NH₃⁹⁺ as a T: a lower bound from the local energy, built term by term

An electron moves around these fixed nuclei, with positions (x, y, z) in bohr:
  1: charge 7 at (−0.002, 0, 0)
  2: charge 1 at (0.598, 0, 0)
  3: charge 1 at (−0.002, 0.6, 0)
  4: charge 1 at (−0.002, −0.6, 0)
E is the ground-state energy. In atomic units, without the constant repulsion between the nuclei, H = −∇²/2 + V, where V is the sum over the nuclei of −(charge)/(distance from the nucleus). Write Δ for ∇².
A variational calculation with many Gaussians gives E ≈ −29.505 (computed). The task is to prove a lower bound without a basis set.

Terms that are alike share a coefficient, and are written as sums:
  Σ is over all the nuclei
  Σ_A is over nucleus 1
  Σ_B is over nucleus 2
  Σ_C is over nuclei 3 and 4
  Σ_K is over the pair (1, 2), 0.60 apart
  Σ_L is over the pairs (1, 3) and (1, 4), 0.60 apart
  Σ_M is over the pairs (2, 3) and (2, 4), 0.85 apart
  Σ_T is over the triples (1, 2, 3) and (1, 2, 4)
Inside a sum, a, b and d are the electron's distances from the first, second and third nucleus. So |∇a| = 1 and Δa = 2/a, and c = ∇a·∇b is the cosine of the angle between the directions to the two nuclei. Also r² = x² + y² + z².

The local energy of φ = exp(−S) is
  W = Hφ/φ = V + ΔS/2 − |∇S|²/2.
For any state ψ, integration by parts gives ⟨ψ|H − W|ψ⟩ = ∫|∇ψ − ψ∇φ/φ|²/2 ≥ 0, so E ≥ inf W (Barta's inequality). Here S must be finite inside the region. It may have cusps, but no kink across a surface, which would add a delta function to W. W is concave in the coefficients of S, so optimizing them is a convex problem with one constraint for each configuration, and only a few constraints are active. Adding a multiple of f to S changes W at the rate Δf/2 − ∇S·∇f. It can raise the best bound by at most its coefficient times the sum of these rates, weighted by the active constraints' Lagrange multipliers. Limits are for ε → 0⁺. Where W diverges, the constraint is that its leading coefficient is not negative, and the rates are those of that coefficient. The rates use the printed coefficients. Multipliers and optimized values are only computed. The multipliers add up to 1, apart from those where W diverges, and negligible ones are left out. “Proved” means that W ≥ the bound was verified for all configurations by interval arithmetic on boxes, with 1/r as a coordinate far away, and with each pole bounded through its coefficient. Proved bounds are rounded down, and the gaps and their percentages come from the bounds and E as printed.

Start with S = α Σ_A(a) + β Σ_B(a) + γ Σ_C(a), a product of orbitals on all the nuclei. W's poles at the nuclei must not be negative, so α ≥ 7, β ≥ 1 and γ ≥ 1. But far away all the ∇a are parallel, so |∇S|² tends to at least 100, and the best bound is only −50. S needs each cusp only near its own nucleus.

Each new term comes from a scan of simple ones, with additive constants sized from the variational calculation. Every candidate in turn is added, with all the coefficients roughly optimized, and one is picked by how close its bound comes to the computed E, with a penalty for a long formula. The other candidates shown are sampled afterwards, favouring those that gain, but leaving out any that beat it or nearly tie. Pairs of the candidates shown are tried too, though some may be skipped. A pair is kept only if it looks clearly better than those tried that include the term picked and have no tiny coefficient. The search also tries dropping a term that it added earlier. These tries are reported only when they are adopted.

Round 1. About 250 candidates are tried for a term δf, including these:
  f = ln(2 Σ_A(exp(−6a)) + Σ_B(exp(−6a)) + Σ_C(exp(−6a))).
  f = x/(0.01 + r²), Δf = 8r²x/(0.01 + r²)³ − 10x/(0.01 + r²)².
  f = Σ_K(1/(a + b)), Δf = Σ_K(−2/(a(a + b)²) − 2/(b(a + b)²) + 4(1 + c)/(a + b)³).
  f = Σ_C(ln(0.5 + a)), Δf = Σ_C(2/(a(0.5 + a)) − 1/(0.5 + a)²).
  f = ln(Σ(1/(1 + a)⁴)), for which, with m for the sum, ∇m = Σ((−4/(1 + a)⁵)∇a), Δm = Σ(20/(1 + a)⁶ − 8/(a(1 + a)⁵)) and Δf = Δm/m − |∇m|²/m².
  f = Σ_C(ln(0.1 + a²)), Δf = Σ_C(6/(0.1 + a²) − 4a²/(0.1 + a²)²).
  f = Σ_L(1/(0.1 + ab)), Δf = Σ_L(−2a/(b(0.1 + ab)²) − 2b/(a(0.1 + ab)²) − 2c/(0.1 + ab)² + 2a²/(0.1 + ab)³ + 2b²/(0.1 + ab)³ + 4abc/(0.1 + ab)³).
With all the coefficients optimized again:
  f | best δ | bound
  ln(2 Σ_A(exp(−6a)) + Σ_B(exp(−6a)) + Σ_C(exp(−6a))) | −0.17 | −29.82
  x/(0.01 + r²) | no gain (meaning under about 1% of what is left to gain)
  Σ_K(1/(a + b)) | −0.27 | −44.66
  Σ_C(ln(0.5 + a)) | 1.5 | −36.52
  ln(Σ(1/(1 + a)⁴)) | −0.38 | −30.66
  Σ_C(ln(0.1 + a²)) | no gain
  Σ_L(1/(0.1 + ab)) | −0.018 | −38.76
Keep ln(2 Σ_A(exp(−6a)) + Σ_B(exp(−6a)) + Σ_C(exp(−6a))), so that S = α Σ_A(a) + β Σ_B(a) + γ Σ_C(a) + δ ln(2 Σ_A(exp(−6a)) + Σ_B(exp(−6a)) + Σ_C(exp(−6a))).
With δ = −0.166, γ = 0.08, β = 0.07 and α = 6.054, E ≥ −29.83 is proved, which leaves a gap of 0.33 to the computed E.
At the optimum, the active constraints are:
  (1) (0.15, 0.13, 0.14), 0.24 from nucleus 1: multiplier 0.57
  (2) (−0.095, 0, 0), 0.093 from nucleus 1: multiplier 0.43
  (3) (0.598 + ε, 0, 0), on nucleus 2: εW → β − 5.62δ − 1 (to three digits), multiplier 0.26

Round 2. About 250 candidates are tried for a term ηf, including these:
  f = ln(Σ_A(exp(−6a)) + 0.5 Σ_B(exp(−6a)) + Σ_C(exp(−6a))).
  f = ln(Σ_A(exp(−6a)) + 30 Σ_B(exp(−6a)) + Σ_C(exp(−6a))).
  f = ln(Σ_A(exp(−8a)) + Σ_B(exp(−8a)) + 1.5 Σ_C(exp(−8a))).
  f = Σ_L(a/(a + b)), Δf = Σ_L(2/(a(a + b)) − 2(2 + c)/(a + b)² − 2a/(b(a + b)²) + 4a(1 + c)/(a + b)³).
  f = x/(0.03 + r²), Δf = 8r²x/(0.03 + r²)³ − 10x/(0.03 + r²)².
  f = Σ_M(ab/(0.5 + a + b)), Δf = Σ_M(2a/(b(0.5 + a + b)) + 2b/(a(0.5 + a + b)) + 2c/(0.5 + a + b) − 2a(2 + c)/(0.5 + a + b)² − 2b(2 + c)/(0.5 + a + b)² + 4ab(1 + c)/(0.5 + a + b)³).
With all the coefficients optimized again:
  f | rates at (1), (2), (3) | weighted sum | best η | bound
  ln(Σ_A(exp(−6a)) + 0.5 Σ_B(exp(−6a)) + Σ_C(exp(−6a))) | 17, −17, −5.6 | 0.92 | 0.051 | −29.80
  ln(Σ_A(exp(−6a)) + 30 Σ_B(exp(−6a)) + Σ_C(exp(−6a))) | −11, 4.4, −6.0 | −5.9 | −0.0088 | −29.78
  ln(Σ_A(exp(−8a)) + Σ_B(exp(−8a)) + 1.5 Σ_C(exp(−8a))) | 26, −25, −7.9 | 2.0 | 0.051 | −29.73
  Σ_L(a/(a + b)) | −6.3, 5.4, 0 | −1.3 | −0.021 | −29.80
  x/(0.03 + r²) | −28, 350, 0 | 130 | 0.0010 | −29.75
  Σ_M(ab/(0.5 + a + b)) | 1.40, −2.49, 1.26 | 0.055 | no gain
Keep ln(Σ_A(exp(−8a)) + Σ_B(exp(−8a)) + 1.5 Σ_C(exp(−8a))), so that S = α Σ_A(a) + β Σ_B(a) + γ Σ_C(a) + δ ln(2 Σ_A(exp(−6a)) + Σ_B(exp(−6a)) + Σ_C(exp(−6a))) + η ln(Σ_A(exp(−8a)) + Σ_B(exp(−8a)) + 1.5 Σ_C(exp(−8a))).
With η = 0.05, δ = −0.24, γ = 0.07, β = 0.053 and α = 6.012, E ≥ −29.74 is proved, which leaves a gap of 0.24.
At the optimum, the active constraints are:
  (1) (0.13, 0, 0.18), 0.22 from nucleus 1: multiplier 0.43
  (2) (−0.087, 0, 0), 0.085 from nucleus 1: multiplier 0.37
  (3) (0.17, 0.28, 0), 0.33 from nucleus 1: multiplier 0.2
  (4) (0.598 + ε, 0, 0), on nucleus 2: εW → β − 5.62δ − 7.91η − 1 (to three digits), multiplier 0.12

Round 3. About 250 candidates are tried for a term ζf, including these:
  f = Σ_M(a/(a + b)), Δf = Σ_M(2/(a(a + b)) − 2(2 + c)/(a + b)² − 2a/(b(a + b)²) + 4a(1 + c)/(a + b)³).
  f = Σ_K(a/(0.5 + b)), Δf = Σ_K(2/(a(0.5 + b)) − 2a/(b(0.5 + b)²) − 2c/(0.5 + b)² + 2a/(0.5 + b)³).
  f = ln(Σ_A(exp(−8a)) + Σ_B(exp(−8a)) + 0.5 Σ_C(exp(−8a))).
  f = Σ_L((a − b)³), Δf = Σ_L(−6a²/b + 30a + 6b²/a − 30b − 12ac + 12bc).
  f = ln(Σ(a)), for which, with m for the sum, ∇m = Σ((1)∇a), Δm = Σ(2/a) and Δf = Δm/m − |∇m|²/m².
  f = Σ_B(√(0.01 + a²)), Δf = Σ_B(3/√(0.01 + a²) − a²/((0.01 + a²)√(0.01 + a²))).
  f = Σ_K(ab/(0.5 + a + b)), Δf = Σ_K(2a/(b(0.5 + a + b)) + 2b/(a(0.5 + a + b)) + 2c/(0.5 + a + b) − 2a(2 + c)/(0.5 + a + b)² − 2b(2 + c)/(0.5 + a + b)² + 4ab(1 + c)/(0.5 + a + b)³).
With all the coefficients optimized again:
  f | rates at (1), (2), (3), (4) | weighted sum | best ζ | bound
  Σ_M(a/(a + b)) | 4.1, −4.5, −1.3, 2.4 | 0.13 | no gain
  Σ_K(a/(0.5 + b)) | −2.8, 3.6, −3.9, −2.4 | −0.94 | −0.18 | −29.666
  ln(Σ_A(exp(−8a)) + Σ_B(exp(−8a)) + 0.5 Σ_C(exp(−8a))) | 22.7, −35.4, 28.4, −7.93 | 1.4 | 0.032 | −29.716
  Σ_L((a − b)³) | −4.9, 1.2, 0.88, 0 | −1.5 | −0.0062 | −29.724
  ln(Σ(a)) | −0.62, −0.48, −0.71, 0.44 | −0.53 | −0.18 | −29.652
  Σ_B(√(0.01 + a²)) | 3.7, −5.6, 1.8, 0 | −0.12 | no gain
  Σ_K(ab/(0.5 + a + b)) | −0.91, 2.1, −1.1, 0.55 | 0.23 | 0.15 | −29.709
Keep ln(Σ(a)), so that S = α Σ_A(a) + β Σ_B(a) + γ Σ_C(a) + δ ln(2 Σ_A(exp(−6a)) + Σ_B(exp(−6a)) + Σ_C(exp(−6a))) + η ln(Σ_A(exp(−8a)) + Σ_B(exp(−8a)) + 1.5 Σ_C(exp(−8a))) + ζ ln(Σ(a)).
With ζ = −0.18, η = 0.05, δ = −0.243, γ = 0.17, β = 0.1525 and α = 6.087, E ≥ −29.657 is proved, which leaves a gap of 0.15.
At the optimum, the active constraints are:
  (1) (0.17, 0.26, 0), 0.31 from nucleus 1: multiplier 0.36
  (2) (−0.27, 0, 0), 0.27 from nucleus 1: multiplier 0.28
  (3) (0.16, 0.11, 0), 0.20 from nucleus 1: multiplier 0.23
  (4) (−0.04, 0, 0), 0.038 from nucleus 1: multiplier 0.13

Round 4. About 240 candidates are tried for a term κf, including these:
  f = ln(Σ_A(exp(−6a)) + 30 Σ_B(exp(−6a)) + Σ_C(exp(−6a))).
  f = Σ_A(√(0.1 + a²)), Δf = Σ_A(3/√(0.1 + a²) − a²/((0.1 + a²)√(0.1 + a²))).
  f = Σ_B(a²/(0.5 + a)), Δf = Σ_B(6/(0.5 + a) − 6a/(0.5 + a)² + 2a²/(0.5 + a)³).
  f = Σ_K((a − b)⁴), Δf = Σ_K(8(a − b)³/a − 8(a − b)³/b + 24(1 − c)(a − b)²).
  f = Σ_A(√(0.03 + a²)), Δf = Σ_A(3/√(0.03 + a²) − a²/((0.03 + a²)√(0.03 + a²))).
  f = Σ_T(abd/(a + b + d)²).
With all the coefficients optimized again:
  f | rates at (1), (2), (3), (4) | weighted sum | best κ | bound
  ln(Σ_A(exp(−6a)) + 30 Σ_B(exp(−6a)) + Σ_C(exp(−6a))) | −5.2, 28, −25, −46 | −5.8 | −0.0058 | −29.626
  Σ_A(√(0.1 + a²)) | −1.9, −1.5, 0.067, 3.8 | −0.59 | −0.0047 | −29.651
  Σ_B(a²/(0.5 + a)) | 1.9, −5.1, 5.2, −4.3 | −0.11 | −0.041 | −29.651
  Σ_K((a − b)⁴) | 0.60, −2.2, 1.9, −21 | −2.7 | −0.015 | −29.618
  Σ_A(√(0.03 + a²)) | −2.8, −2.4, −0.45, 6.8 | −0.90 | no gain
  Σ_T(abd/(a + b + d)²) | −0.79, −1.2, −0.85, 7.8 | 0.20 | 0.011 | −29.650
Keep Σ_K((a − b)⁴), so that S = α Σ_A(a) + β Σ_B(a) + γ Σ_C(a) + δ ln(2 Σ_A(exp(−6a)) + Σ_B(exp(−6a)) + Σ_C(exp(−6a))) + η ln(Σ_A(exp(−8a)) + Σ_B(exp(−8a)) + 1.5 Σ_C(exp(−8a))) + ζ ln(Σ(a)) + κ Σ_K((a − b)⁴).
With κ = −0.015, ζ = −0.2, η = 0.045, δ = −0.228, γ = 0.168, β = 0.173 and α = 6.133, E ≥ −29.623 is proved, which leaves a gap of 0.12.
At the optimum, the active constraints are:
  (1) (−0.056, 0, 0.088), 0.10 from nucleus 1: multiplier 0.45
  (2) (0.08, 0, 0.12), 0.15 from nucleus 1: multiplier 0.21
  (3) (0.14, 0.26, 0), 0.30 from nucleus 1: multiplier 0.19
  (4) (0, 0.87, 0), 0.27 from nucleus 3: multiplier 0.08
  (5) (0.12, 0.09, 0), 0.15 from nucleus 1: multiplier 0.07

Round 5. About 240 candidates are tried for a term νf, including these:
  f = ln(30 Σ_A(exp(−6a)) + Σ_B(exp(−6a)) + Σ_C(exp(−6a))).
  f = Σ_M(ln(a + b)), Δf = Σ_M(2/(a(a + b)) + 2/(b(a + b)) − 2(1 + c)/(a + b)²).
  f = ln(Σ_A(exp(−4a)) + 5 Σ_B(exp(−4a)) + Σ_C(exp(−4a))).
  f = Σ_K(ab/(a + b)), Δf = Σ_K(2a/(b(a + b)) + 2b/(a(a + b)) + 2c/(a + b) − 2a(2 + c)/(a + b)² − 2b(2 + c)/(a + b)² + 4ab(1 + c)/(a + b)³).
With all the coefficients optimized again:
  f | rates at (1), (2), (3), (4), (5) | weighted sum | best ν | bound
  ln(30 Σ_A(exp(−6a)) + Σ_B(exp(−6a)) + Σ_C(exp(−6a))) | −15.5, 0.565, 20.1, 29.2, 1.73 | −0.58 | −0.095 | −29.597
  Σ_M(ln(a + b)) | −5.41, 6.09, 6.32, −12.7, 12.5 | −0.096 | no gain
  ln(Σ_A(exp(−4a)) + 5 Σ_B(exp(−4a)) + Σ_C(exp(−4a))) | 0.38, −1.7, 1.6, 17, −6.6 | 1.0 | 0.019 | −29.608
  Σ_K(ab/(a + b)) | 1.1, −1.0, −1.8, −3.0, −1.2 | −0.38 | −0.0062 | −29.616
Keep ln(30 Σ_A(exp(−6a)) + Σ_B(exp(−6a)) + Σ_C(exp(−6a))), so that S = α Σ_A(a) + β Σ_B(a) + γ Σ_C(a) + δ ln(2 Σ_A(exp(−6a)) + Σ_B(exp(−6a)) + Σ_C(exp(−6a))) + η ln(Σ_A(exp(−8a)) + Σ_B(exp(−8a)) + 1.5 Σ_C(exp(−8a))) + ζ ln(Σ(a)) + κ Σ_K((a − b)⁴) + ν ln(30 Σ_A(exp(−6a)) + Σ_B(exp(−6a)) + Σ_C(exp(−6a))).
With ν = −0.09, κ = −0.035, ζ = −0.17, η = 0.02, δ = −0.138, γ = 0.168, β = 0.176 and α = 5.887, E ≥ −29.601 is proved, which leaves a gap of 0.096.

In all, S = 5.887 Σ_A(a) + 0.176 Σ_B(a) + 0.168 Σ_C(a) − 0.138 ln(2 Σ_A(exp(−6a)) + Σ_B(exp(−6a)) + Σ_C(exp(−6a))) + 0.02 ln(Σ_A(exp(−8a)) + Σ_B(exp(−8a)) + 1.5 Σ_C(exp(−8a))) − 0.17 ln(Σ(a)) − 0.035 Σ_K((a − b)⁴) − 0.09 ln(30 Σ_A(exp(−6a)) + Σ_B(exp(−6a)) + Σ_C(exp(−6a)))
gives E ≥ −29.601. The gap is 0.33% of the binding energy, −E.